The 0–0 Franck–Condon factor for ³¹P¹H → ³¹P¹H⁺

In the photoionization of ³¹P¹H, each electronic state has a vibrational Hamiltonian H = −B d²/dρ² + V on ρ = r/rₑ > 0, where r is the bond length and z = 1 − 1/ρ. In cm⁻¹, for the reduced mass 0.97607 u, without rotation or electron spin:

³¹P¹H (³Σ⁻): rₑ = 1.425 Å, B = 8.505, V = 166100z² − 55000z³ − 175000z⁴ − 154000z⁵ + 780000z⁶, fitted to CCSD(T)/def2-TZVPP energies from 1.13 to 2.04 Å.
³¹P¹H⁺ (²Π): rₑ = 1.425 Å, B = 8.505, V = 170500z² − 48000z³ − 178000z⁴ − 184000z⁵ + 800000z⁶, fitted to CCSD(T)/def2-TZVPP energies from 1.13 to 2.05 Å.

Outside those ranges each V is only made to keep a single well. These rounded numbers define the problem. Use energy bounds to enclose q, the squared overlap in r of the two exact ground states. All claims are about this model, not about experiment.

Bounds, including any figure marked "at least", are rounded outwards (lower ones down, upper ones up), with Eckart's ε − L and α rounded up, and β − L down. Percentages, ratios and ⟨V⟩ (as ε less the kinetic energy) come from the printed numbers, but ε − L for several functions does not.

If a trial state has energy ε, and L ≤ E₀ and ε < β ≤ E₁, then Eckart's inequality limits its angle α from the ground state: sin²α ≤ (ε − L)/(β − L), in radians. A better L is Temple's, ε − σ²/(β − ε), where σ² is the energy variance. Kratzer's potential D(z − η)² supplies a first L, and β, through its levels D(1 − η)²(1 − g/n²), with g = D/B and n = v + ½ + √(g + ¼).

For ³¹P¹H, V ≥ 123740(z − 0.0002)² − 0.1 (g = 14549) gives L = 1021, and V ≥ 123000z² gives β = 3013. The state ρ^139.26 exp(−138ρ) has kinetic energy 8.505·138²/277.52 = 583.631 and ⟨V⟩ ≈ 592.574, so ε ≤ 1176.205. Then sin²α ≤ 156/1992, and α ≤ 0.284. Its energy variance is 938.2, so Temple's bound is L = 1175.693, which gives sin²α ≤ 0.512/1837 and α ≤ 0.0167. On a grid, uncertified, α = 0.0049.

For ³¹P¹H⁺, V ≥ 128540z² (g = 15113) gives L = 1041, and V ≥ 128000z² gives β = 3075. The state ρ^140.8 exp(−139.6ρ) has kinetic energy 8.505·139.6²/280.6 = 590.687 and ⟨V⟩ ≈ 601.581, so ε ≤ 1192.268. Then sin²α ≤ 152/2034, and α ≤ 0.277. Its energy variance is 751.1, so Temple's bound is L = 1191.868, which gives sin²α ≤ 0.400/1883 and α ≤ 0.0146. On a grid, uncertified, α = 0.0043.

In r the trial states decay as exp(−96.84211r) and exp(−97.96491r), and peak at 1.4380 and 1.4372 Å. With I(n, k) = Γ(n)/kⁿ their overlap is

I(281.06, 194.80702)/√(I(279.52, 193.68422)·I(282.6, 195.92982)) ≈ 0.99998 ≈ cos 0.00615.

Angles between states obey the triangle inequality, so with Temple's bounds the exact states are 0.00615 ± 0.0313 apart, and 0.9985 ≤ q ≤ 1.0000. The table's later rows mix in neighbouring powers of ρ, equally on both sides, and θ is the angle between the two trial states.

functions | L from | ε − L of ³¹P¹H | α of ³¹P¹H | ε − L of ³¹P¹H⁺ | α of ³¹P¹H⁺ | θ | q | width/0.9999650 | time
1 | Kratzer | 156 | 0.284 | 152 | 0.277 | 0.0061 | [0.71, 1.00] | 29% | –
1 | Temple | 0.512 | 0.0167 | 0.400 | 0.0146 | 0.00615 | [0.9985, 1.0000] | 0.15% | 6 ms
3 | Temple | 0.525 | 0.0170 | 0.391 | 0.0145 | 0.00587 | [0.9986, 1.0000] | 0.14% | 7 ms
5 | Temple | 0.00329 | 0.00134 | 0.00371 | 0.00141 | 0.005986 | [0.999923, 0.999990] | 0.0067% | 10 ms
7 | Temple | 0.000161 | 0.000297 | 0.000120 | 0.000253 | 0.0059855 | [0.999957, 0.999971] | 0.0014% | 20 ms
9 | Temple | 2.01×10⁻⁶ | 3.31×10⁻⁵ | 1.92×10⁻⁶ | 3.20×10⁻⁵ | 0.00598555 | [0.9999633, 0.9999650] | 0.00017% | 30 ms

Three functions gain almost nothing over one. From 1 to 9 functions the sum of Temple's two gaps shrinks 230000-fold, but that of the angles, which go as their square roots, only 480-fold. In the last row ³¹P¹H contributes 51% of the total. Harmonic states exp(−a(r − rₑ)²/2), with a₁ = 68.8205 and a₂ = 69.7261 Å⁻² and centres 0 Å apart, would give q = [2√(a₁a₂)/(a₁ + a₂)]·exp(−0²a₁a₂/(a₁ + a₂)) ≈ 0.9999786, too high by at least 1.3×10⁻⁵. Since q > ½, no other level of ³¹P¹H⁺ can take a larger share than v = 0. The nine functions put the zero-point energies in [1176.0580, 1176.0581] and [1192.1546, 1192.1547], so it changes by an amount in [16.09650, 16.09670] cm⁻¹.

Gaps and ratios use the printed bounds unless stated. Intermediate decimals and uncertified values are each rounded from full precision.